Adding strictly correlated dipoles to 7 sites of a square lattice

A finite lattice model has any number of dipoles, at most one per site. The sites are A (2,0), B (0,1), C (1,1), D (2,1), E (0,2), F (1,2), G (2,2):

      A
  B C D
  E F G

The dipolar pair energy 400/r³ is rounded to w = 400, 141, 50, 36, 18 at squared distances r² = 1, 2, 4, 5, 8. For 0 ≤ x ≤ 0.7 the mean occupations are ρ = A 0.6, B 0.1 + x, C 0.3 + x, D 0.6, E x, F 0.7, G 0.8. A plan is a mixture of configurations (lists of occupied sites) with these means, and V(x) is the least mean repulsion of any plan.

The pair energies are
   B   C   D   E   F   G
A 36 141 400  18  36  50
B    400  50 400 141  36
C        400 141 400 141
D             36 141 400
E                400  50
F                    400

Lower bounds. For a potential u on the sites, let c be the least of repulsion minus summed u over the 128 configurations. Averaging over a plan gives V(x) ≥ c + Σ u_i ρ_i(x), a line of slope u_B + u_C + u_E. Each u below is optimal at the stated x, and a configuration that attains c is in brackets.
1. At x = 0, u = (472, 227, 696, 941, 209, 836, 836) has c = 804 − 2476 = −1672 (ABDF) and Σuρ = 2333.3 + 1132x, so V ≥ 661.3 + 1132x.
2. At x = 0.7, u = (617, 1013, 1541, 1345, 1009, 1464, 1009) has c = 2790 − 6653 = −3863 (ABCEFG) and Σuρ = 3572.8 + 3563x, so V ≥ −290.2 + 3563x.
3. Lines 1 and 2 cross at x ≈ 0.39, where u = (522, 613, 1240, 1149, 609, 1236, 886) has c = 1781 − 4497 = −2716 (ABCFG) and Σuρ = 3009.9 + 2462x, so V ≥ 293.9 + 2462x.
4. Lines 1 and 3 cross at x ≈ 0.28, where u = (490, 231, 858, 1117, 227, 854, 854) has c = 804 − 2692 = −1888 (ABDF) and Σuρ = 2525.7 + 1316x, so V ≥ 637.7 + 1316x.
5. Lines 2 and 3 cross at x ≈ 0.53, where u = (595, 886, 1341, 1250, 882, 1264, 914) has c = 1781 − 5000 = −3219 (ABCFG) and Σuρ = 3213.9 + 3109x, so V ≥ −5.1 + 3109x.
6. Lines 1 and 4 cross at x ≈ 0.13, where u = (472, 227, 836, 1081, 209, 836, 836) has c = 804 − 2616 = −1812 (ABDF) and Σuρ = 2459.3 + 1272x, so V ≥ 647.3 + 1272x.
7. Lines 3 and 5 cross at x ≈ 0.46, where u = (522, 858, 1240, 1149, 854, 1236, 886) has c = 1781 − 4742 = −2961 (ABCFG) and Σuρ = 3034.4 + 2952x, so V ≥ 73.4 + 2952x.
8. Lines 2 and 5 cross at x ≈ 0.63, where u = (595, 908, 1414, 1323, 904, 1359, 987) has c = 1781 − 5263 = −3482 (ABCFG) and Σuρ = 3406.7 + 3226x, so V ≥ −75.3 + 3226x.
9. Lines 4 and 6 cross at x ≈ 0.22, where u = (486, 227, 850, 1109, 223, 850, 850) has c = 804 − 2672 = −1868 (ABDF) and Σuρ = 2509.7 + 1300x, so V ≥ 641.7 + 1300x.
10. Lines 2 and 8 cross at x ≈ 0.64, where u = (595, 991, 1497, 1323, 987, 1442, 987) has c = 1781 − 5512 = −3731 (ABCFG) and Σuρ = 3498 + 3475x, so V ≥ −233 + 3475x.

Upper bounds. At both ends, and wherever the highest line changes, a plan attains it:
x = 0: 0.4 DFG + 0.3 ACG + 0.2 ADF + 0.1 ABFG costs 0.4·941 + 0.3·332 + 0.2·577 + 0.1·699 = 661.3.
Lines 1 and 6, x = 14/140 = 0.1: 0.2 ACG + 0.2 ADF + 0.2 BDFG + 0.2 DFG + 0.1 ACEG + 0.1 ACFG costs 0.2·332 + 0.2·577 + 0.2·1168 + 0.2·941 + 0.1·541 + 0.1·1168 = 774.5.
Lines 6 and 9, x = 5.6/28 = 0.2: 0.3 BDFG + 0.2 ACEG + 0.2 ACFG + 0.2 ADF + 0.1 CDG costs 0.3·1168 + 0.2·541 + 0.2·1168 + 0.2·577 + 0.1·941 = 901.7.
Lines 9 and 4, x = 4/16 = 0.25: 0.25 ACEG + 0.25 BDFG + 0.15 ACFG + 0.1 ABDF + 0.1 ADFG + 0.1 CDF + 0.05 CDG costs 0.25·541 + 0.25·1168 + 0.15·1168 + 0.1·804 + 0.1·1427 + 0.1·941 + 0.05·941 = 966.7.
Lines 4 and 3, x = 343.8/1146 = 0.3: 0.3 ACFG + 0.2 ABDF + 0.2 BDFG + 0.2 CDEG + 0.1 ACEG costs 0.3·1168 + 0.2·804 + 0.2·1168 + 0.2·1168 + 0.1·541 = 1032.5.
Lines 3 and 7, x = 220.5/490 = 0.45: 0.3 ABCFG + 0.2 CDEG + 0.15 ABDFG + 0.15 CDEF + 0.1 ACEG + 0.05 ABDF + 0.05 BDFG costs 0.3·1781 + 0.2·1168 + 0.15·1690 + 0.15·1518 + 0.1·541 + 0.05·804 + 0.05·1168 = 1401.8.
Lines 7 and 5, x = 78.5/157 = 0.5: 0.4 ABCFG + 0.3 CDEG + 0.1 ABDEF + 0.1 ABDFG + 0.1 CDEF costs 0.4·1781 + 0.3·1168 + 0.1·1658 + 0.1·1690 + 0.1·1518 = 1549.4.
Lines 5 and 8, x = 70.2/117 = 0.6: 0.3 ABCFG + 0.3 BCDEG + 0.1 ABDFG + 0.1 ACDEF + 0.1 ACEFG + 0.1 CDEF costs 0.3·1781 + 0.3·2054 + 0.1·1690 + 0.1·2113 + 0.1·1777 + 0.1·1518 = 1860.3.
Lines 8 and 10, x = 157.7/249 = 19/30: 1/3 ABCFG + 0.3 BCDEG + 2/15 ACDEF + 1/15 ABDEFG + 1/15 ACEFG + 1/15 CDEF + 1/30 BCDFG costs (1/3)·1781 + 0.3·2054 + (2/15)·2113 + (1/15)·2594 + (1/15)·1777 + (1/15)·1518 + (1/30)·2509 = 11807/6.
Lines 10 and 2, x = 57.2/88 = 0.65: 0.3 ABCFG + 0.3 BCDEG + 0.15 ACDEF + 0.1 ACEFG + 0.05 ABDEFG + 0.05 BCDEF + 0.05 BCDFG costs 0.3·1781 + 0.3·2054 + 0.15·2113 + 0.1·1777 + 0.05·2594 + 0.05·2509 + 0.05·2509 = 2025.75.
x = 0.7: 0.3 BCDEG + 0.2 ABCEFG + 0.2 ABCFG + 0.2 ACDEF + 0.1 BCDFG costs 0.3·2054 + 0.2·2790 + 0.2·1781 + 0.2·2113 + 0.1·2509 = 2203.9.
Mixing neighbouring plans attains it in between, so V is exact throughout. Its greatest sag below its end-to-end chord is 289.91, and relative to that the largest gap was 53% with 2 lines, 15% with 3 or 4, 2.1% with 5 or 6, 1.1% with 7 and 0.37% with 8 or 9.

At a kink two potentials are optimal, so their difference stops a combination of counts n from fluctuating:
x | slope | in every optimal plan
0.1 | 1132 → 1272 | n(CD) = 1
0.2 | 1272 → 1300 | 2n(D) + n(ACEFG) = 4
0.25 | 1300 → 1316 | 2n(CD) + n(ABEFG) = 5
0.3 | 1316 → 2462 | 191n(BCEF) + 16n(ADG) = 414
0.45 | 2462 → 2952 | n(BE) = 1
0.5 | 2952 → 3109 | 101n(CD) + 73n(A) + 28n(BEFG) = 258, and also n(ACD) = 2
0.6 | 3109 → 3226 | 95n(F) + 73n(CDG) + 22n(BE) = 263, and also n(BEF) = 2
19/30 | 3226 → 3475 | n(BCEF) = 3
0.65 | 3475 → 3563 | 2n(C) + n(ABDEFG) = 6
For any bias b between 1316 and 2462, V(x) − bx is least at x = 0.3. Of the slope's overall rise of 2431, the kink where the total number is sharp carries 1146 at x = 0.3 (four dipoles).